A one-dimensional mixture of one Bose gas and two Fermi gases with contact repulsion

Spinless particles fill an infinite line, with ħ = 1, total density 1 and pair potentials λc δ(x − x′). We bound the ground-state energy per particle, E, at λ = 0.02, 0.1, 1 and 2.

Species | Density | Mass | c with A | c with B | c with C
A (boson) | 0.4 | 1 | 4 | 3 | 1
B (fermion) | 0.3 | 1 | 3 | – | 1
C (fermion) | 0.3 | 1 | 1 | 1 | –

Bounds on E and e(γ) are rounded outwards (lower ones down, upper ones up). Gaps come from the printed numbers.

A Lieb–Liniger gas of density n, inverse mass μ and coupling g has the energy density μn³e(γ)/2, with γ = g/(μn). Here e rises from γ at weak coupling to π²/3, and is enclosed from its integral equation, at the unrounded γ. The lowest state of any symmetry is bosonic, so this is a lower bound for any set of species that share μ and g. Split H into such pieces, where the μ's of those that hold a species add to at most its 1/mass, and the g's of those that hold a pair to at most its λc. The pieces' energies add to a lower bound. Like fermions never meet, so their coupling counts as ∞.

λ | Piece | n | μ | g | γ | e(γ) ≥ | Energy
0.02 | ABC | 1 | 0.017 | 0.02 | 1.18 | 0.7226 | 0.00614
0.02 | AB | 0.7 | 0.037 | 0.04 | 1.54 | 0.8802 | 0.00559
0.02 | A | 0.4 | 0.946 | 0.02 | 0.0529 | 0.04787 | 0.00145
0.02 | B | 0.3 | 0.946 | ∞ | ∞ | 3.289 | 0.04200
0.02 | C | 0.3 | 0.983 | ∞ | ∞ | 3.289 | 0.04365
So E ≥ 0.0988.
0.1 | ABC | 1 | 0.085 | 0.1 | 1.18 | 0.7226 | 0.03071
0.1 | AB | 0.7 | 0.19 | 0.2 | 1.50 | 0.8637 | 0.02814
0.1 | A | 0.4 | 0.725 | 0.1 | 0.345 | 0.2665 | 0.00618
0.1 | B | 0.3 | 0.725 | ∞ | ∞ | 3.289 | 0.03219
0.1 | C | 0.3 | 0.915 | ∞ | ∞ | 3.289 | 0.04063
So E ≥ 0.1378.
1 | ABC | 1 | 0.43 | 1 | 2.33 | 1.158 | 0.2490
1 | AB | 0.7 | 0.57 | 2 | 5.01 | 1.770 | 0.1730
1 | C | 0.3 | 0.57 | ∞ | ∞ | 3.289 | 0.0253
So E ≥ 0.447. Unused coupling: AA 1.
2 | ABC | 1 | 0.53 | 2 | 3.77 | 1.536 | 0.4070
2 | AB | 0.7 | 0.468 | 4 | 12.2 | 2.445 | 0.1962
2 | A | 0.4 | 0.002 | 2 | 2500 | 3.284 | 0.0002
2 | B | 0.3 | 0.002 | ∞ | ∞ | 3.289 | 0.0001
2 | C | 0.3 | 0.47 | ∞ | ∞ | 3.289 | 0.0209
So E ≥ 0.624.

From above, a group of species shares one Lieb–Liniger wavefunction, with μ averaged over its particles and g over its pairs. Groups that overlap are independent, and add the mean field λc n n′ for each two of their species. Separate domains divide the line; n is then the density inside one, and its energy is weighted by its share.

λ | Group | Domain (share) | n | μ | g | γ | e(γ) ≤ | Energy
0.02 | A | 1 (1) | 0.4 | 1 | 0.08 | 0.200 | 0.16463 | 0.00527
0.02 | B | 1 (1) | 0.3 | 1 | ∞ | ∞ | 3.2899 | 0.04441
0.02 | C | 1 (1) | 0.3 | 1 | ∞ | ∞ | 3.2899 | 0.04441
Mean field adds 0.01140, so E ≤ 0.1055.
0.1 | A | 1 (1) | 0.4 | 1 | 0.4 | 1.00 | 0.6393 | 0.02046
0.1 | B | 1 (1) | 0.3 | 1 | ∞ | ∞ | 3.290 | 0.04442
0.1 | C | 1 (1) | 0.3 | 1 | ∞ | ∞ | 3.290 | 0.04442
Mean field adds 0.05700, so E ≤ 0.1663.
1 | A | 1 (0.41) | 40/41 | 1 | 4 | 4.10 | 1.605 | 0.3055
1 | B | 2 (0.59) | 30/59 | 1 | ∞ | ∞ | 3.290 | 0.1276
1 | C | 2 (0.59) | 30/59 | 1 | ∞ | ∞ | 3.290 | 0.1276
Mean field adds 0.1525, so E ≤ 0.714.
2 | A | 1 (0.43) | 40/43 | 1 | 8 | 8.60 | 2.202 | 0.3811
2 | B | 2 (0.57) | 10/19 | 1 | ∞ | ∞ | 3.290 | 0.1367
2 | C | 2 (0.57) | 10/19 | 1 | ∞ | ∞ | 3.290 | 0.1367
Mean field adds 0.3158, so E ≤ 0.971.

Method | λ = 0.02 | λ = 0.1 | λ = 1 | λ = 2
E ≥, pieces of one species (0.02 s per λ) | 0.0940 | 0.1092 | 0.162 | 0.175
E ≥, pieces of up to two species (0.05 s) | 0.0973 | 0.1316 | 0.399 | 0.507
E ≥, pieces of up to three species (0.07 s) | 0.0988 | 0.1378 | 0.447 | 0.624
E ≤, all independent | 0.1055 | 0.1663 | 0.733 | 1.317
E ≤, one group | 1.6450 | 1.6450 | 1.645 | 1.645
E ≤, all apart | 0.4956 | 0.6717 | 1.206 | 1.375
E ≤, best grouping | 0.1055 | 0.1663 | 0.714 | 0.971
best gap/upper bound | 6.4% | 17% | 37% | 36%